Temple's bound with a proved gap for an 11-site piece of the triangular lattice in the Hubbard model

The sites, with one orbital each, lie on a triangular grid:

 1   2   3   4   5
       6   7       8
         9      10  11

The 15 nearest-neighbour bonds are 1–2–3–4–5, 6–7, 10–11, 2–6, 3–6, 3–7, 4–7, 5–8, 6–9, 7–9, 8–10 and 8–11. The Hamiltonian is H = −t Σ hᵢⱼ + U Σ nᵢ↑nᵢ↓, where hᵢⱼ = Σσ (c†ᵢσ cⱼσ + h.c.) hops along a bond. Here t = 1 and U = 6, so energies are in units of t.

With four electrons and total spin 1, this finite lattice model has 1,485 multiplets, with energies E₀ ≤ E₁ ≤ …. We bound E₀ from both sides, using only products of the Hamiltonian with vectors.

Bounds are rounded outwards: lower ones (including Temple's ρ) down, and upper ones (the mean energies) up. Differences and percentages come from the printed numbers.

Temple's inequality says that a state with mean energy m and variance σ² gives E₀ ≥ m − σ²/(ρ − m), provided that m < ρ ≤ E₁. It follows from ⟨(H − E₀)(H − ρ)⟩ ≥ 0. A Ritz value for E₁ is an upper bound, so it can't serve as ρ. But the repulsion is positive, so no level Eⱼ falls as U grows, and at U = 0 all are known. The one-electron levels are −3.3004, −2.2031, −1.2264, −0.9403, −0.1167, 0.3163, 1, 1.2285, 1.5308, 1.7771 and 1.9342. Listing their occupations from the lowest up, the free triplets begin:

level | occupations | energy
E₀ | 211 | −10.0303
E₁ | 2101 | −9.7442
E₂ | 121 | −8.9330
E₃ | 21001 | −8.9206
E₄ | 2011 | −8.7675
E₅ | 1201 | −8.6469

The free E₁ gives ρ = −9.745, but at U = 6 the best trial state has m = −9.119845, which is above it. So start from E₂ ≥ −8.934 and raise U in steps, with the start and the steps planned from the numerical low spectrum up to the final U. Eⱼ ≥ x means that at most j levels lie below x, so finding i of them in a window under x leaves at most j − i below the window, there and at all larger U. Residuals verify each value to 10⁻⁴ (0.01 s in all, without the planning).

U | known | eigenvalues found below that | conclusion
4.7 | E₂ ≥ −8.934 | −8.9433 | E₁ ≥ −8.944

So ρ = −8.944 is valid at U = 6. The trial states are Lanczos vectors grown from the free ground triplet, which has Σ⟨nᵢ↑nᵢ↓⟩ = 0.0018 + 0.0385 + 0.0548 + 0.0371 + 0.0031 + 0.0625 + 0.0646 + 0.0008 + 0.0072 + 2×0.0001 = 0.2706, and so m ≈ −10.0303 + 6×0.2706. The tridiagonal matrix begins with −8.41, 2.05, −2.19, −0.67, −2.21 on its diagonal and 2.67, 2.31, 3.95, 3.31 beside it. Lehmann's bound is Temple's for the vector of the same Krylov space that makes it highest. Widths are shares of the 0.714 that m gains in all.

Lanczos steps | m ≥ E₀ | σ² | ρ − m | Temple | width | Lehmann | width
0 | −8.406 | 7.11 | −0.538 | no bound | – | no bound | –
1 | −9.0472 | 0.291 | 0.1032 | −11.87 | 395% | −11.79 | 384%
2 | −9.092 | 0.1076 | 0.148 | −9.82 | 102% | −9.63 | 75%
3 | −9.1099 | 0.0318 | 0.1659 | −9.31 | 28% | −9.25 | 20%
4 | −9.1161 | 0.0153 | 0.1721 | −9.206 | 13% | −9.169 | 7.4%
6 | −9.1187 | 0.00182 | 0.1747 | −9.130 | 1.6% | −9.1248 | 0.85%
8 | −9.1192 | 0.000789 | 0.1752 | −9.1238 | 0.64% | −9.1210 | 0.25%
10 | −9.11950 | 0.000647 | 0.17550 | −9.1232 | 0.52% | −9.12028 | 0.11%
12 | −9.11972 | 0.000378 | 0.17572 | −9.1219 | 0.31% | −9.12010 | 0.053%
15 | −9.119833 | 0.000049 | 0.175833 | −9.12012 | 0.040% | −9.119928 | 0.013%
20 | −9.119845 | 0.00000056 | 0.175845 | −9.119849 | 0.00056% | −9.119848 | 0.00042%

Taking E₀ ≈ −9.119845, after three steps the upper bound is off by 0.0099 and Temple's by 0.19. The inequality allows the admixed states to sit at ρ, 0.176 above E₀, while their typical excitation energy σ²/(m − E₀) is 0.0318/0.0099 ≈ 3.2. The numerical E₁ ≈ −8.829 in place of ρ would narrow Temple's last bracket by a factor of 1.65. Temple's last bound is −9.119849, and Lehmann's best gives −9.119848 ≤ E₀ ≤ −9.119845. This triplet is nondegenerate, with the next at least 0.175845 higher.